Free energy of the spin-½ Heisenberg antiferromagnet in a field on the hyperhoneycomb lattice at T = 5

The infinite hyperhoneycomb lattice has sites A, B, C and D in each cell (x,y,z). The bonds are A–B, A–B(0,−1,0), A–D(0,0,−1), B–C, C–D, C–D(−1,0,0) and their translates, where a bare letter means cell 0. Each site has Pauli matrices σ = (X, Y, Z), and H is the sum of σᵢ·σⱼ over bonds and −Zᵢ over sites. Bound f = −T ln tr e^(−H/T) per site.

Bounds are rounded outwards (lower ones down, upper ones up). Gaps and their scale Δ come from the printed numbers, and Δ is rounded up.

Cover the lattice with copies of a tile of N sites. The product of their Gibbs states gives Nf ≤ −T ln tr e^(−H_tile/T) + ⟨cut bonds⟩ (Gibbs–Bogoliubov). For a lower bound, put bonds related by H's symmetries in one class, and divide each coupling in the tile by the share of its class that the tiles keep. H is then the mean of that tiling's symmetric images, and as f is concave in H, Nf is at least the scaled tile's free energy.

The tile 1 = A, 2 = B, 3 = C, 4 = D has these levels, with Sᶻ = ΣZᵢ/2.
total spin 0: −3 − 2√3, −3 + 2√3
total spin 1: −1 − 2√2, −1, −1 + 2√2
total spin 2: 3
These are without the field, which adds −2 Sᶻ.
The trace is e^(1.29) + e^(1.17) + e^(0.77) + e^(3/5) + e^(0.37) + … ≈ 20.614, and the cut bonds add 0.0635, so f ≤ −3.7665. Scaling 1–2, 2–3, 3–4 by 2 makes the trace e^(2.59) + e^(1.93) + e^(1.53) + e^(1.13) + e^(4/5) + … ≈ 36.723, so f ≥ −4.5043.

These are the bounds from the most compact tiles found, with times that leave out that search.
N | bonds kept | f ≥ | f ≤ | time
4 | 3 of 6 | −4.5043 | −3.7665 | 0.03 s
8 | 7 of 12 | −4.3568 | −3.8046 | 0.07 s
12 | 12 of 18 | −4.2431 | −3.8438 | 4 s

Now order the sites by z, then y, then x, then letter. Give each a shield, a few earlier sites, and let h be its bonds to earlier sites plus its field. By strong subadditivity, f is at least the mean over sites of ⟨h⟩ − T[S(site and shield) − S(shield)]. Each term alone is at least −T ln λmax(R), where R is e^(−h/T) traced over the site.
A has the earlier neighbours B(0,−1,0), D(0,0,−1), and R has eigenvalues 2.040, 2.241, 2.420, 2.6039. Its shield then grows by D(−1,0,0), D(0,1,−1).
B has the earlier neighbour A, and R has eigenvalues 2.093, 2.2684. Its shield then grows by D(−1,0,0), D(0,1,−1), D(0,2,−1).
C has the earlier neighbours B, D(−1,0,0), and R has eigenvalues 2.040, 2.241, 2.420, 2.6039. Its shield then grows by D(0,−1,0), D(1,1,−1).
D has the earlier neighbour C, and R has eigenvalues 2.093, 2.2684. Its shield then grows by D(0,−1,0), D(1,1,−1), B(1,−1,0).
So −(5/4) ln(2.6039 × 2.2684 × 2.6039 × 2.2684) gives f ≥ −4.45. The Markov entropy decomposition instead minimizes that mean over density matrices that agree wherever their images under H's symmetries overlap, with shields grown to k sites. Its gap to the best tiling's f ≤ −3.8438 is given relative to Δ = 0.552, the most that the best lower bound lets f lie below −T ln 2.
k | unknown averages | f ≥ | gap/Δ | time
1 | 11 | −4.1109 | 48% | 0.2 s
2 | 25 | −4.0341 | 34% | 0.2 s
3 | 129 | −4.0196 | 32% | 0.6 s
4 | 512 | −4.0170 | 31% | 2 s

These are some uncertified averages in the density matrices that attain those bounds, with a dash where none of them holds the sites.
average | k = 1 | k = 2 | k = 4
⟨XX⟩ on A, B | −0.265 | −0.238 | −0.227
⟨ZZ⟩ on A, B | −0.250 | −0.223 | −0.213
⟨XX⟩ on A, D(0,0,−1) | −0.273 | −0.243 | −0.224
⟨ZZ⟩ on A, D(0,0,−1) | −0.257 | −0.227 | −0.210
⟨Z⟩ on A | 0.100 | 0.103 | 0.105
⟨ZZ⟩ on B(0,−1,0), D(0,0,−1) | 0.332 | 0.131 | 0.050
⟨ZZ⟩ on A, D(−1,0,0) | – | −0.355 | −0.002
⟨ZZ⟩ on D, D(0,−1,0) | – | 0.011 | 0.014
⟨ZZ⟩ on C, D(0,−1,0) | – | 0.011 | 0.006

For comparison, the high-temperature series −T ln 2 − (11/4)T⁻¹ + (47/24)T⁻³ is no bound. It is set beside the bounds on f here.
T | k = 3 ≥ | tiles ≤ | series
20 | −14.001 | −13.961 | −14.000
10 | −7.208 | −7.126 | −7.205
5 | −4.020 | −3.843 | −4.000
5/2 | −2.826 | −2.421 | −2.708
5/4 | −2.716 | −1.936 | −2.064